Li₄Be¹⁵⁺ as a bow tie, lowest π state: a lower bound from the local energy, built term by term

An electron moves around these fixed nuclei, with positions (x, y, z) in bohr:
  1: charge 4 at (0, 0, 0)
  2: charge 3 at (0.87, 0.4, 0)
  3: charge 3 at (0.87, −0.4, 0)
  4: charge 3 at (−0.87, 0.4, 0)
  5: charge 3 at (−0.87, −0.4, 0)
E is the lowest level that is odd in z. In atomic units, without the constant repulsion between the nuclei, H = −∇²/2 + V, where V is the sum over the nuclei of −(charge)/(distance from the nucleus). The lowest such state is χ = z times a positive function, as it has no nodes beyond those that its symmetry forces. Since ∇²χ = 0, ∇²(χf) = χΔf, where Δf = ∇²f + 2∇χ·∇f/χ.
A variational calculation with many Gaussians gives E ≈ −12.28 (computed). The task is to prove a lower bound without a basis set.

Terms that are alike share a coefficient, and are written as sums:
  Σ is over all the nuclei
  Σ_A is over nucleus 1
  Σ_B is over nuclei 2, 3, 4 and 5
  Σ_K is over the pairs (2, 3) and (4, 5), 0.80 apart
  Σ_L is over the pairs (1, 2), (1, 3), (1, 4) and (1, 5), 0.96 apart
  Σ_T is over the triples (1, 2, 3) and (1, 4, 5)
Inside a sum, a, b and d are the electron's distances from the first, second and third nucleus. So |∇a| = 1 and Δa = 4/a, and c = ∇a·∇b is the cosine of the angle between the directions to the two nuclei. Also r² = x² + y² + z².

The local energy of φ = χ exp(−S) is
  W = Hφ/φ = V + ΔS/2 − |∇S|²/2.
For any state ψ of this symmetry, integration by parts gives ⟨ψ|H − W|ψ⟩ = ∫|∇ψ − ψ∇φ/φ|²/2 ≥ 0, so E ≥ inf W (Barta's inequality). Here S must be finite inside the region. It may have cusps, but no kink across a surface, which would add a delta function to W. W is concave in the coefficients of S, so optimizing them is a convex problem with one constraint for each configuration, and only a few constraints are active. Adding a multiple of f to S changes W at the rate Δf/2 − ∇S·∇f. It can raise the best bound by at most its coefficient times the sum of these rates, weighted by the active constraints' Lagrange multipliers. Limits are for ε → 0⁺. Where W diverges, the constraint is that its leading coefficient is not negative, and the rates are those of that coefficient. The rates use the printed coefficients. Multipliers and optimized values are only computed. The multipliers add up to 1, apart from those where W diverges, and negligible ones are left out. “Proved” means that W ≥ the bound was verified for all configurations by interval arithmetic on boxes, with 1/r as a coordinate far away, and with each pole bounded through its coefficient. Proved bounds are rounded down, and the gaps and their percentages come from the bounds and E as printed.

Start with S = α Σ_A(a) + β Σ_B(a), a product of orbitals on all the nuclei. W's poles at the nuclei must not be negative, so α ≥ 2 and β ≥ 3/2. But far away all the ∇a are parallel, so |∇S|² tends to at least 64, and the best bound is only −32. S needs each cusp only near its own nucleus.

Each new term comes from a scan of simple ones, with additive constants sized from the variational calculation. Every candidate in turn is added, with all the coefficients roughly optimized, and one is picked by how close its bound comes to the computed E, with a penalty for a long formula. The other candidates shown are sampled afterwards, favouring those that gain, but leaving out any that beat it or nearly tie. Pairs of the candidates shown are tried too, though some may be skipped. A pair is kept only if it looks clearly better than those tried that include the term picked and have no tiny coefficient. The search also tries dropping a term that it added earlier, or changing any additive constant in it. These tries are reported only when they are adopted.

Round 1. About 160 candidates are tried for a term γf, including these:
  f = Σ_L((a − b)²/(a + b)²), Δf = Σ_L(8(a − b)/(a(a + b)²) − 8(a − b)/(b(a + b)²) + 4(1 − c)/(a + b)² − 8(a − b)²/(a(a + b)³) − 8(a − b)²/(b(a + b)³) + 12(1 + c)(a − b)²/(a + b)⁴).
  f = y²/(0.1 + r²)², Δf = 2/(0.1 + r²)² − 36y²/(0.1 + r²)³ + 24r²y²/(0.1 + r²)⁴.
  f = ln(10 Σ_A(exp(−a)) + Σ_B(exp(−a))).
  f = y²/(0.5 + r²)², Δf = 2/(0.5 + r²)² − 36y²/(0.5 + r²)³ + 24r²y²/(0.5 + r²)⁴.
With all the coefficients optimized again:
  f | best γ | bound
  Σ_L((a − b)²/(a + b)²) | −0.37 | −14.37
  y²/(0.1 + r²)² | no gain (meaning under about 1% of what is left to gain)
  ln(10 Σ_A(exp(−a)) + Σ_B(exp(−a))) | −7.8 | −12.43
  y²/(0.5 + r²)² | no gain
Keep ln(10 Σ_A(exp(−a)) + Σ_B(exp(−a))), so that S = α Σ_A(a) + β Σ_B(a) + γ ln(10 Σ_A(exp(−a)) + Σ_B(exp(−a))).
With γ = −7.8, β = 0.3 and α = −4.68, E ≥ −12.437 is proved, which leaves a gap of 0.16 to the computed E.
At the optimum, the active constraints are:
  (1) (0, 0, 0.56), 0.56 from nucleus 1: multiplier 0.75
  (2) (0.95, 0.79, 0.01), 0.40 from nucleus 2: multiplier 0.18
  (3) (0.6, 0, 0.6), 0.77 from nuclei 2 and 3: multiplier 0.07

Round 2. About 150 candidates are tried for a term δf, including these:
  f = Σ_B(√(1 + a²)), Δf = Σ_B(5/√(1 + a²) − a²/((1 + a²)√(1 + a²))).
  f = ln(Σ(1/(0.2 + a²))), for which, with m for the sum, ∇m = Σ((−2a/(0.2 + a²)²)∇a), Δm = Σ(8a²/(0.2 + a²)³ − 10/(0.2 + a²)²) and Δf = Δm/m − |∇m|²/m².
  f = Σ_B(√(0.1 + a²)), Δf = Σ_B(5/√(0.1 + a²) − a²/((0.1 + a²)√(0.1 + a²))).
  f = Σ_B(ln(2 + a)), Δf = Σ_B(4/(a(2 + a)) − 1/(2 + a)²).
  f = Σ_B(ln(0.5 + a)), Δf = Σ_B(4/(a(0.5 + a)) − 1/(0.5 + a)²).
With all the coefficients optimized again:
  f | rates at (1), (2), (3) | weighted sum | best δ | bound
  Σ_B(√(1 + a²)) | 1.5, −3.9, 0.071 | 0.43 | 0.27 | −12.347
  ln(Σ(1/(0.2 + a²))) | 0.46, −0.79, 0.82 | 0.26 | 0.16 | −12.405
  Σ_B(√(0.1 + a²)) | 1.24, −4.24, −0.0745 | 0.16 | 0.21 | −12.411
  Σ_B(ln(2 + a)) | 0.16, −1.2, −0.11 | −0.10 | −0.52 | −12.385
  Σ_B(ln(0.5 + a)) | −0.057, −2.1, −0.37 | −0.45 | −0.20 | −12.355
Keep Σ_B(√(1 + a²)), so that S = α Σ_A(a) + β Σ_B(a) + γ ln(10 Σ_A(exp(−a)) + Σ_B(exp(−a))) + δ Σ_B(√(1 + a²)).
With δ = 0.27, γ = −8.5, β = 0.09 and α = −5.306, E ≥ −12.35 is proved, which leaves a gap of 0.070.
At the optimum, the active constraints are:
  (1) (0.5, 0, 0.44), 0.67 from nucleus 1: multiplier 0.49
  (2) (0, 0, 0.46), 0.46 from nucleus 1: multiplier 0.26
  (3) (1.2, 1, 0.2), 0.71 from nucleus 2: multiplier 0.25

Round 3. About 130 candidates are tried for a term ηf, including these:
  f = x²y²/(0.5 + r²)³, Δf = 2x²/(0.5 + r²)³ + 2y²/(0.5 + r²)³ − 78x²y²/(0.5 + r²)⁴ + 48r²x²y²/(0.5 + r²)⁵.
  f = ln(Σ(1/(1 + a)⁴)), for which, with m for the sum, ∇m = Σ((−4/(1 + a)⁵)∇a), Δm = Σ(20/(1 + a)⁶ − 16/(a(1 + a)⁵)) and Δf = Δm/m − |∇m|²/m².
  f = x²/(1 + r²)², Δf = 2/(1 + r²)² − 36x²/(1 + r²)³ + 24r²x²/(1 + r²)⁴.
  f = Σ_A(a²/(2 + a)), Δf = Σ_A(10/(2 + a) − 8a/(2 + a)² + 2a²/(2 + a)³).
  f = y²/(1 + r²)², Δf = 2/(1 + r²)² − 36y²/(1 + r²)³ + 24r²y²/(1 + r²)⁴.
  f = Σ_K((a − b)⁴), Δf = Σ_K(16(a − b)³/a − 16(a − b)³/b + 24(1 − c)(a − b)²).
  f = Σ_L(ab/(0.5 + a + b)), Δf = Σ_L(4a/(b(0.5 + a + b)) + 4b/(a(0.5 + a + b)) + 2c/(0.5 + a + b) − 2a(3 + c)/(0.5 + a + b)² − 2b(3 + c)/(0.5 + a + b)² + 4ab(1 + c)/(0.5 + a + b)³).
With all the coefficients optimized again:
  f | rates at (1), (2), (3) | weighted sum | best η | bound
  x²y²/(0.5 + r²)³ | 0.30, 0, −0.13 | 0.11 | 0.037 | −12.343
  ln(Σ(1/(1 + a)⁴)) | −0.70, −0.80, 4.0 | 0.45 | 0.024 | −12.340
  x²/(1 + r²)² | −0.73, 0.68, 0.13 | −0.15 | −0.026 | −12.344
  Σ_A(a²/(2 + a)) | 0.461, 0.785, −1.82 | −0.025 | −0.16 | −12.346
  y²/(1 + r²)² | 0.48, 0.68, −0.063 | 0.40 | 0.043 | −12.331
  Σ_K((a − b)⁴) | 0, 0, −1.5 | −0.38 | −0.013 | −12.346
  Σ_L(ab/(0.5 + a + b)) | 0.98, 2.2, −5.0 | −0.20 | −0.065 | −12.339
Keep y²/(1 + r²)², so that S = α Σ_A(a) + β Σ_B(a) + γ ln(10 Σ_A(exp(−a)) + Σ_B(exp(−a))) + δ Σ_B(√(1 + a²)) + ηy²/(1 + r²)².
With η = 0.04, δ = 0.27, γ = −8.5, β = 0.089 and α = −5.311, E ≥ −12.334 is proved, which leaves a gap of 0.054.
At the optimum, the active constraints are:
  (1) (0.5, 0, 0.46), 0.68 from nucleus 1: multiplier 0.49
  (2) (1.1, 1, 0.4), 0.76 from nucleus 2: multiplier 0.26
  (3) (0, 0.32, 0.31), 0.45 from nucleus 1: multiplier 0.25

Round 4. About 130 candidates are tried for a term ζf, including these:
  f = Σ_B(ln(0.2 + a)), Δf = Σ_B(4/(a(0.2 + a)) − 1/(0.2 + a)²).
  f = y²/(0.1 + r²), Δf = 2/(0.1 + r²) − 18y²/(0.1 + r²)² + 8r²y²/(0.1 + r²)³.
  f = Σ_L(b/(2 + a)), Δf = Σ_L(4/(b(2 + a)) − 4b/(a(2 + a)²) − 2c/(2 + a)² + 2b/(2 + a)³).
One more from the sample is left out, because its weighted sum of rates is unreliable.
With all the coefficients optimized again:
  f | rates at (1), (2), (3) | weighted sum | best ζ | bound
  Σ_B(ln(0.2 + a)) | 1.96, −5.69, 1.71 | −0.092 | −0.040 | −12.329
  y²/(0.1 + r²) | 1.8, −0.95, −5.2 | −0.67 | −0.015 | −12.326
  Σ_L(b/(2 + a)) | 0.72, −1.2, 0.16 | 0.081 | 0.16 | −12.321
Keep Σ_L(b/(2 + a)), so that S = α Σ_A(a) + β Σ_B(a) + γ ln(10 Σ_A(exp(−a)) + Σ_B(exp(−a))) + δ Σ_B(√(1 + a²)) + ηy²/(1 + r²)² + ζ Σ_L(b/(2 + a)).
With ζ = 0.16, η = 0.04, δ = 0.34, γ = −8.8, β = −0.025 and α = −5.474, E ≥ −12.322 is proved, which leaves a gap of 0.042.
At the optimum, the active constraints are:
  (1) (0.53, 0, 0.49), 0.72 from nuclei 1, 2 and 3: multiplier 0.37
  (2) (0.76, 0, 0.96), 1.0 from nuclei 2 and 3: multiplier 0.33
  (3) (0, 0.29, 0.25), 0.38 from nucleus 1: multiplier 0.21
  (4) (0.65, 0.48, 0.3), 0.38 from nucleus 2: multiplier 0.09
  (5) (ε, 0, 0), on nucleus 1: εW → 2α − 1.73γ − 1.92ζ − 4 (to three digits), multiplier 0.019

Round 5. About 120 candidates are tried for a term κf, including these:
  f = x²/(1 + r²)².
  f = ln(Σ(exp(−2a))), for which, with m for the sum, ∇m = Σ((−2 exp(−2a))∇a), Δm = Σ((4 − 8/a) exp(−2a)) and Δf = Δm/m − |∇m|²/m².
  f = y²/√(1 + r²), Δf = −9y²/((1 + r²)√(1 + r²)) + 3r²y²/((1 + r²)²√(1 + r²)) + 2/√(1 + r²).
  f = Σ_B(ln(1 + a²)), Δf = Σ_B(10/(1 + a²) − 4a²/(1 + a²)²).
  f = Σ_T(1/(a + b + d)).
  f = x²/(0.1 + r²)², Δf = 2/(0.1 + r²)² − 36x²/(0.1 + r²)³ + 24r²x²/(0.1 + r²)⁴.
With all the coefficients optimized again:
  f | rates at (1), (2), (3), (4), (5) | weighted sum | best κ | bound
  x²/(1 + r²)² | −0.63, 0.044, 0.76, −0.45, 0 | −0.099 | no gain
  ln(Σ(exp(−2a))) | −0.75, 3.2, −2.6, −3.2, −2.5 | −0.10 | −0.16 | −12.313
  y²/√(1 + r²) | 0.81, 0.63, −0.32, −0.82, 0 | 0.37 | 0.011 | −12.318
  Σ_B(ln(1 + a²)) | 2.24, −5.47, 4.30, 2.14, 0 | 0.12 | no gain
  Σ_T(1/(a + b + d)) | −0.11, 0.85, −0.82, −0.15, −1.1 | 0.033 | no gain
  x²/(0.1 + r²)² | −1.3, 1.0, 16, 0.31, 0 | 3.2 | 0.0012 | −12.318
Keep ln(Σ(exp(−2a))), so that S = α Σ_A(a) + β Σ_B(a) + γ ln(10 Σ_A(exp(−a)) + Σ_B(exp(−a))) + δ Σ_B(√(1 + a²)) + ηy²/(1 + r²)² + ζ Σ_L(b/(2 + a)) + κ ln(Σ(exp(−2a))).
With κ = −0.16, ζ = 0.18, η = 0.04, δ = 0.362, γ = −7.21, β = −0.031 and α = −4.278, E ≥ −12.315 is proved, which leaves a gap of 0.035.
At the optimum, the active constraints are:
  (1) (0.8, 0, 1), 1.1 from nuclei 2 and 3: multiplier 0.28
  (2) (0, 0, 0.6), 0.60 from nucleus 1: multiplier 0.27
  (3) (0.6, 0, 0.4), 0.63 from nuclei 2 and 3: multiplier 0.27
  (4) (0, 0.4, 0.1), 0.41 from nucleus 1: multiplier 0.15
  (5) (0.88, 0.66, 0), 0.26 from nucleus 2: multiplier 0.03
  (6) (ε, 0, 0), on nucleus 1: εW → 2α − 1.73γ − 1.92ζ − 2.52κ − 4 (to three digits), multiplier 0.044

Round 6. About 100 candidates are tried for a term νf, including these:
  f = z²/√(1 + r²), Δf = −9z²/((1 + r²)√(1 + r²)) + 3r²z²/((1 + r²)²√(1 + r²)) + 6/√(1 + r²).
  f = Σ_K(1/(a + b)), Δf = Σ_K(−4/(a(a + b)²) − 4/(b(a + b)²) + 4(1 + c)/(a + b)³).
  f = y²/√(1 + r²).
  f = Σ_K(ln(a² + b²)), Δf = Σ_K(20/(a² + b²) − 4a²/(a² + b²)² − 4b²/(a² + b²)² − 8abc/(a² + b²)²).
  f = ln(0.2 Σ_A(exp(−4a)) + Σ_B(exp(−4a))).
With all the coefficients optimized again:
  f | rates at (1), (2), (3), (4), (5), (6) | weighted sum | best ν | bound
  z²/√(1 + r²) | −2.1, −1.1, 0.82, 2.6, 2.0, 0 | −0.21 | −0.0055 | −12.312
  Σ_K(1/(a + b)) | 1.18, 0.491, −1.59, −0.229, 0.234, 0 | 0.0063 | no gain
  y²/√(1 + r²) | 0.62, 0.86, 0.81, −1.3, −2.2, 0 | 0.36 | 0.0086 | −12.310
  Σ_K(ln(a² + b²)) | −5.1, −0.65, 6.1, 2.2, −3.1, 0 | 0.28 | no gain
  ln(0.2 Σ_A(exp(−4a)) + Σ_B(exp(−4a))) | 6.4, 3.7, −4.7, −1.2, −17, −5.6 | 0.59 | 0.022 | −12.306
Keep ln(0.2 Σ_A(exp(−4a)) + Σ_B(exp(−4a))), so that S = α Σ_A(a) + β Σ_B(a) + γ ln(10 Σ_A(exp(−a)) + Σ_B(exp(−a))) + δ Σ_B(√(1 + a²)) + ηy²/(1 + r²)² + ζ Σ_L(b/(2 + a)) + κ ln(Σ(exp(−2a))) + ν ln(0.2 Σ_A(exp(−4a)) + Σ_B(exp(−4a))).
With ν = 0.02, κ = −0.38, ζ = 0.13, η = 0.04, δ = 0.36, γ = −5.7, β = 0.0036 and α = −3.236, E ≥ −12.308 is proved, which leaves a gap of 0.028.
At the optimum, the active constraints are:
  (1) (0.49, 0, 0.47), 0.68 from nucleus 1: multiplier 0.49
  (2) (0.5, 0, 1), 1.1 from nuclei 1, 2 and 3: multiplier 0.3
  (3) (0, 0.4, 0), 0.40 from nucleus 1: multiplier 0.14
  (4) (1.5, 0.9, 0), 0.80 from nucleus 2: multiplier 0.04
  (5) (1.03, 0.62, 0), 0.27 from nucleus 2: multiplier 0.03
  (6) (ε, 0, 0), on nucleus 1: εW → 2α − 1.73γ − 1.92ζ − 2.52κ − 5.58ν − 4 (to three digits), multiplier 0.051

Round 7. Try other constants in the term y²/(1 + r²)², written as y²/(k + r²)²:
  k = 0.2: −12.3180
  k = 0.5: −12.3126
  k = 3: −12.2988
  k = 5: −12.3017
Keep k = 3, so that S = α Σ_A(a) + β Σ_B(a) + γ ln(10 Σ_A(exp(−a)) + Σ_B(exp(−a))) + δ Σ_B(√(1 + a²)) + ηy²/(3 + r²)² + ζ Σ_L(b/(2 + a)) + κ ln(Σ(exp(−2a))) + ν ln(0.2 Σ_A(exp(−4a)) + Σ_B(exp(−4a))).
With ν = 0.02, κ = −0.4, ζ = 0.17, η = 0.38, δ = 0.38, γ = −5.66, β = −0.0312 and α = −3.191, E ≥ −12.3 is proved, which leaves a gap of 0.020.
At the optimum, the active constraints are:
  (1) (0.26, 0.32, 0.57), 0.70 from nucleus 1: multiplier 0.54
  (2) (0.55, 0, 0.3), 0.59 from nuclei 2 and 3: multiplier 0.22
  (3) (1.3, 1, 0), 0.74 from nucleus 2: multiplier 0.16
  (4) (0, 0.32, 0.42), 0.53 from nucleus 1: multiplier 0.08
  (5) (ε, 0, 0), on nucleus 1: εW → 2α − 1.73γ − 1.92ζ − 2.52κ − 5.58ν − 4 (to three digits), multiplier 0.1

Round 8. About 90 candidates are tried for a term τf, including these:
  f = Σ_K(ln(1 + (a − b)²)), Δf = Σ_K(8(a − b)/(a(1 + (a − b)²)) − 8(a − b)/(b(1 + (a − b)²)) + 4(1 − c)/(1 + (a − b)²) + 8(a − b)²(c − 1)/(1 + (a − b)²)²).
  f = Σ_B(1/(1 + a²)), Δf = Σ_B(8a²/(1 + a²)³ − 10/(1 + a²)²).
  f = Σ_L((a − b)⁴), Δf = Σ_L(16(a − b)³/a − 16(a − b)³/b + 24(1 − c)(a − b)²).
  f = Σ_L(ln(1 + (a − b)²)), Δf = Σ_L(8(a − b)/(a(1 + (a − b)²)) − 8(a − b)/(b(1 + (a − b)²)) + 4(1 − c)/(1 + (a − b)²) + 8(a − b)²(c − 1)/(1 + (a − b)²)²).
  f = Σ_B(1/(0.1 + a²)), Δf = Σ_B(8a²/(0.1 + a²)³ − 10/(0.1 + a²)²).
  f = Σ_A(1/(0.5 + a²)), Δf = Σ_A(8a²/(0.5 + a²)³ − 10/(0.5 + a²)²).
One more from the sample is left out, because its weighted sum of rates is unreliable.
With all the coefficients optimized again:
  f | rates at (1), (2), (3), (4), (5) | weighted sum | best τ | bound
  Σ_K(ln(1 + (a − b)²)) | −0.084, 2.1, −1.2, −0.33, 0 | 0.20 | 0.0052 | −12.2980
  Σ_B(1/(1 + a²)) | 0.54, −3.6, 2.7, −0.15, 0 | −0.080 | −0.011 | −12.2980
  Σ_L((a − b)⁴) | 2.5, −6.5, −4.4, 4.8, −28 | −3.2 | −0.0011 | −12.2964
  Σ_L(ln(1 + (a − b)²)) | 2.2, 1.8, −1.3, 0.37, −8.0 | 0.61 | 0.0098 | −12.2955
  Σ_B(1/(0.1 + a²)) | 4.8, −15, 14, 3.2, 0 | 1.8 | 0.00064 | −12.2980
  Σ_A(1/(0.5 + a²)) | 1.2, −0.99, 1.2, −0.89, 0 | 0.55 | 0.0055 | −12.2968
Keep Σ_L(ln(1 + (a − b)²)), so that S = α Σ_A(a) + β Σ_B(a) + γ ln(10 Σ_A(exp(−a)) + Σ_B(exp(−a))) + δ Σ_B(√(1 + a²)) + ηy²/(3 + r²)² + ζ Σ_L(b/(2 + a)) + κ ln(Σ(exp(−2a))) + ν ln(0.2 Σ_A(exp(−4a)) + Σ_B(exp(−4a))) + τ Σ_L(ln(1 + (a − b)²)).
With τ = 0.01, ν = 0.023, κ = −0.43, ζ = 0.17, η = 0.4, δ = 0.38, γ = −5.63, β = −0.0458 and α = −3.154, E ≥ −12.2961 is proved, which leaves a gap of 0.016.

In all, S = −3.154 Σ_A(a) − 0.0458 Σ_B(a) − 5.63 ln(10 Σ_A(exp(−a)) + Σ_B(exp(−a))) + 0.38 Σ_B(√(1 + a²)) + 0.4y²/(3 + r²)² + 0.17 Σ_L(b/(2 + a)) − 0.43 ln(Σ(exp(−2a))) + 0.023 ln(0.2 Σ_A(exp(−4a)) + Σ_B(exp(−4a))) + 0.01 Σ_L(ln(1 + (a − b)²))
gives E ≥ −12.2961. The gap is 0.13% of the binding energy, −E.